A one-dimensional mixture of four Bose gases with contact repulsion

Spinless particles fill an infinite line, with ħ = 1, total density 1 and pair potentials λc δ(x − x′). We bound the ground-state energy per particle, E, at λ = 0.02, 0.1, 1 and 10.

Species | Density | Mass | c with A | c with B | c with C | c with D
A (boson) | 0.3 | 1 | 6 | 3 | 1 | 0
B (boson) | 0.2 | 1 | 3 | 4 | 2 | 0
C (boson) | 0.1 | 1 | 1 | 2 | 2 | 1
D (boson) | 0.4 | 1 | 0 | 0 | 1 | 2

Bounds on E and e(γ) are rounded outwards (lower ones down, upper ones up). Gaps come from the printed numbers.

A Lieb–Liniger gas of density n, inverse mass μ and coupling g has the energy density μn³e(γ)/2, with γ = g/(μn). Here e rises from γ at weak coupling to π²/3, and is enclosed from its integral equation, at the unrounded γ. The lowest state of any symmetry is bosonic, so this is a lower bound for any set of species that share μ and g. Split H into such pieces, where the μ's of those that hold a species add to at most its 1/mass, and the g's of those that hold a pair to at most its λc. The pieces' energies add to a lower bound.

λ | Piece | n | μ | g | γ | e(γ) ≥ | Energy
0.02 | ABC | 0.6 | 0.24 | 0.02 | 0.139 | 0.1181 | 0.003061
0.02 | AB | 0.5 | 0.4 | 0.04 | 0.200 | 0.1646 | 0.004115
0.02 | CD | 0.5 | 0.56 | 0.02 | 0.0714 | 0.06365 | 0.002228
0.02 | A | 0.3 | 0.36 | 0.06 | 0.556 | 0.3995 | 0.001942
0.02 | B | 0.2 | 0.36 | 0.02 | 0.278 | 0.2206 | 0.000318
0.02 | D | 0.4 | 0.44 | 0.02 | 0.114 | 0.09821 | 0.001383
So E ≥ 0.01304. Unused coupling: BC 0.02.
0.1 | ABC | 0.6 | 0.26 | 0.1 | 0.641 | 0.4494 | 0.01262
0.1 | AB | 0.5 | 0.42 | 0.2 | 0.952 | 0.6156 | 0.01616
0.1 | CD | 0.5 | 0.58 | 0.1 | 0.345 | 0.2665 | 0.00966
0.1 | A | 0.3 | 0.32 | 0.3 | 3.13 | 1.384 | 0.00598
0.1 | B | 0.2 | 0.32 | 0.1 | 1.56 | 0.8874 | 0.00114
0.1 | D | 0.4 | 0.42 | 0.1 | 0.595 | 0.4230 | 0.00569
So E ≥ 0.0512. Unused coupling: BC 0.1.
1 | ABC | 0.6 | 0.41 | 1 | 4.07 | 1.597 | 0.0707
1 | AB | 0.5 | 0.586 | 2 | 6.83 | 2.022 | 0.0741
1 | CD | 0.5 | 0.586 | 1 | 3.41 | 1.454 | 0.0533
1 | A | 0.3 | 0.004 | 3 | 2500 | 3.284 | 0.0002
1 | B | 0.2 | 0.004 | 1 | 1250 | 3.279 | 0.0001
1 | D | 0.4 | 0.414 | 1 | 6.04 | 1.923 | 0.0255
So E ≥ 0.223. Unused coupling: BC 1.
10 | ABC | 0.6 | 0.57 | 10 | 29.2 | 2.884 | 0.1775
10 | AB | 0.5 | 0.43 | 20 | 93.0 | 3.152 | 0.0847
10 | CD | 0.5 | 0.43 | 10 | 46.5 | 3.024 | 0.0813
10 | D | 0.4 | 0.57 | 10 | 43.9 | 3.009 | 0.0549
So E ≥ 0.398. Unused coupling: AA 30, BB 10, BC 10.

From above, a group of species shares one Lieb–Liniger wavefunction, with μ averaged over its particles and g over its pairs. Groups that overlap are independent, and add the mean field λc n n′ for each two of their species. Separate domains divide the line; n is then the density inside one, and its energy is weighted by its share.

λ | Group | Domain (share) | n | μ | g | γ | e(γ) ≤ | Energy
0.02 | AB | 1 (1) | 0.5 | 1 | 0.0848 | 0.170 | 0.14182 | 0.008864
0.02 | C | 1 (1) | 0.1 | 1 | 0.04 | 0.400 | 0.30292 | 0.000151
0.02 | D | 1 (1) | 0.4 | 1 | 0.04 | 0.100 | 0.087231 | 0.002791
Mean field adds 0.002200, so E ≤ 0.01401.
0.1 | AB | 1 (1) | 0.5 | 1 | 0.424 | 0.848 | 0.5625 | 0.03516
0.1 | C | 1 (1) | 0.1 | 1 | 0.2 | 2.00 | 1.051 | 0.00053
0.1 | D | 1 (1) | 0.4 | 1 | 0.2 | 0.500 | 0.3660 | 0.01171
Mean field adds 0.01100, so E ≤ 0.0584.
1 | AB | 1 (0.88) | 25/44 | 1 | 4.24 | 7.46 | 2.093 | 0.1689
1 | D | 1 (0.88) | 5/11 | 1 | 2 | 4.40 | 1.664 | 0.0688
1 | C | 2 (0.12) | 5/6 | 1 | 2 | 2.40 | 1.182 | 0.0410
So E ≤ 0.279.
10 | AB | 1 (0.86) | 25/43 | 1 | 42.4 | 72.9 | 3.117 | 0.2634
10 | D | 1 (0.86) | 20/43 | 1 | 20 | 43.0 | 3.005 | 0.1300
10 | C | 2 (0.14) | 5/7 | 1 | 20 | 28.0 | 2.869 | 0.0732
So E ≤ 0.467.

Method | λ = 0.02 | λ = 0.1 | λ = 1 | λ = 10
E ≥, pieces of one species (0.04 s per λ) | 0.00824 | 0.0306 | 0.105 | 0.155
E ≥, pieces of up to two species (0.09 s) | 0.01265 | 0.0492 | 0.203 | 0.362
E ≥, pieces of up to three species (0.09 s) | 0.01304 | 0.0512 | 0.223 | 0.398
E ≥, pieces of up to four species (0.09 s) | 0.01304 | 0.0512 | 0.223 | 0.398
E ≤, all independent | 0.01405 | 0.0597 | 0.396 | 3.056
E ≤, one group | 0.01500 | 0.0681 | 0.456 | 1.308
E ≤, all apart | 0.02996 | 0.1279 | 0.684 | 1.440
E ≤, best grouping | 0.01401 | 0.0584 | 0.279 | 0.467
best gap/upper bound | 6.9% | 12% | 20% | 15%